A polyomino of 13 squares in the magnetic field B = 1.5

· ■ ■ ■ ·
· ■ ■ ■ ■
■ ■ ■ ■ ·
· ■ ■ · ·

These unit squares have the origin at the picture's lower left corner. Bound the lowest eigenvalue λ₁ of the continuum (−i∇ − A)², with curl A = B and hard walls.

Bounds, including that on |A|, are rounded outwards (lower ones down, upper ones up). Percentages come from the printed bounds.

The flux is 1.5×13/2π = 3.10 quanta. Take A = B(−0.6y + 1.2, 0.4x − 1).

hull corner | A/B | squared
(3, 0) | (1.2, 0.2) | 1.48
(5, 2) | (0, 1) | 1
(5, 3) | (−0.6, 1) | 1.36
(4, 4) | (−1.2, 0.6) | 1.8
(1, 4) | (−1.2, −0.6) | 1.8
(0, 2) | (0, −1) | 1
(0, 1) | (0.6, −1) | 1.36
(1, 0) | (1.2, −0.6) | 1.8

So |A| ≤ 1.35B, and by the triangle inequality no √λₙ moves faster than 1.35 per unit of B. If the bound so carried for level n exceeds Ritz value n − 1, Lehmann–Goerisch restores tight lower bounds below n. Each step thus spends at least one level. At B = 0, where Lehmann–Goerisch starts the chain from Liu's bound on a higher level, 1.8330 ≤ λ₁ ≤ 1.8332. Each row carries one bound to the next field, checks it against the Ritz value below it, and encloses λ₁ there.

at the old B | new B | carried bound | Ritz | λ₁
λ₂₂ ≥ 28.04 | 0.09 | (√28.04 − 0.1215)² ≥ 26.76 | λ₂₁ ≤ 26.43 | 1.834 to 1.835
λ₂₁ ≥ 26.19 | 0.14 | (√26.19 − 0.0675)² ≥ 25.50 | λ₂₀ ≤ 25.28 | 1.836 to 1.837
λ₂₀ ≥ 25.05 | 0.18 | (√25.05 − 0.054)² ≥ 24.51 | λ₁₉ ≤ 24.25 | 1.838 to 1.839
λ₁₈ ≥ 23.69 | 0.36 | (√23.69 − 0.243)² ≥ 21.38 | λ₁₇ ≤ 21.20 | 1.855 to 1.856
λ₁₆ ≥ 20.74 | 0.48 | (√20.74 − 0.162)² ≥ 19.29 | λ₁₅ ≤ 19.18 | 1.872 to 1.873
λ₁₅ ≥ 19.11 | 0.5 | (√19.11 − 0.027)² ≥ 18.87 | λ₁₄ ≤ 18.68 | 1.875 to 1.876
λ₁₄ ≥ 18.58 | 0.58 | (√18.58 − 0.108)² ≥ 17.66 | λ₁₃ ≤ 17.49 | 1.890 to 1.891
λ₁₃ ≥ 17.44 | 0.7 | (√17.44 − 0.162)² ≥ 16.11 | λ₁₂ ≤ 15.96 | 1.916 to 1.917
λ₁₂ ≥ 15.91 | 0.79 | (√15.91 − 0.1215)² ≥ 14.95 | λ₁₁ ≤ 14.86 | 1.939 to 1.940
λ₁₁ ≥ 14.77 | 0.82 | (√14.77 − 0.0405)² ≥ 14.46 | λ₁₀ ≤ 14.31 | 1.947 to 1.948
λ₁₀ ≥ 14.22 | 0.99 | (√14.22 − 0.2295)² ≥ 12.54 | λ₉ ≤ 12.45 | 1.998 to 2.000
λ₉ ≥ 12.33 | 1.01 | (√12.33 − 0.027)² ≥ 12.14 | λ₈ ≤ 12.10 | 2.005 to 2.006
λ₈ ≥ 12.00 | 1.14 | (√12.00 − 0.1755)² ≥ 10.81 | λ₇ ≤ 10.69 | 2.052 to 2.053
λ₇ ≥ 10.61 | 1.26 | (√10.61 − 0.162)² ≥ 9.580 | λ₆ ≤ 9.429 | 2.099 to 2.100
λ₆ ≥ 9.357 | 1.46 | (√9.357 − 0.27)² ≥ 7.778 | λ₅ ≤ 7.715 | 2.188 to 2.189
λ₅ ≥ 7.652 | 1.5 | (√7.652 − 0.054)² ≥ 7.356 | λ₄ ≤ 6.933 | 2.20737 to 2.20760

After 16 steps with 2056 quintic functions (9.2 s), 2.20737 ≤ λ₁ ≤ 2.20760, a width of 0.061% of the magnetic shift, which is about 2.20760 − 1.8330 = 0.3746. Also 3.533 ≤ λ₂ ≤ 3.535 and 5.277 ≤ λ₃ ≤ 5.279. The Landau bound λ₁ ≥ B reaches 68% of λ₁, and the diamagnetic bound, which is the field-free 1.8330, reaches 83%. Uncertified, the field-free state has the position covariance C ≈ [0.337, 0.075; 0.075, 0.430], so its shift B² det C/tr C ≈ 0.409 in the best linear gauge is 1.09 times the true one.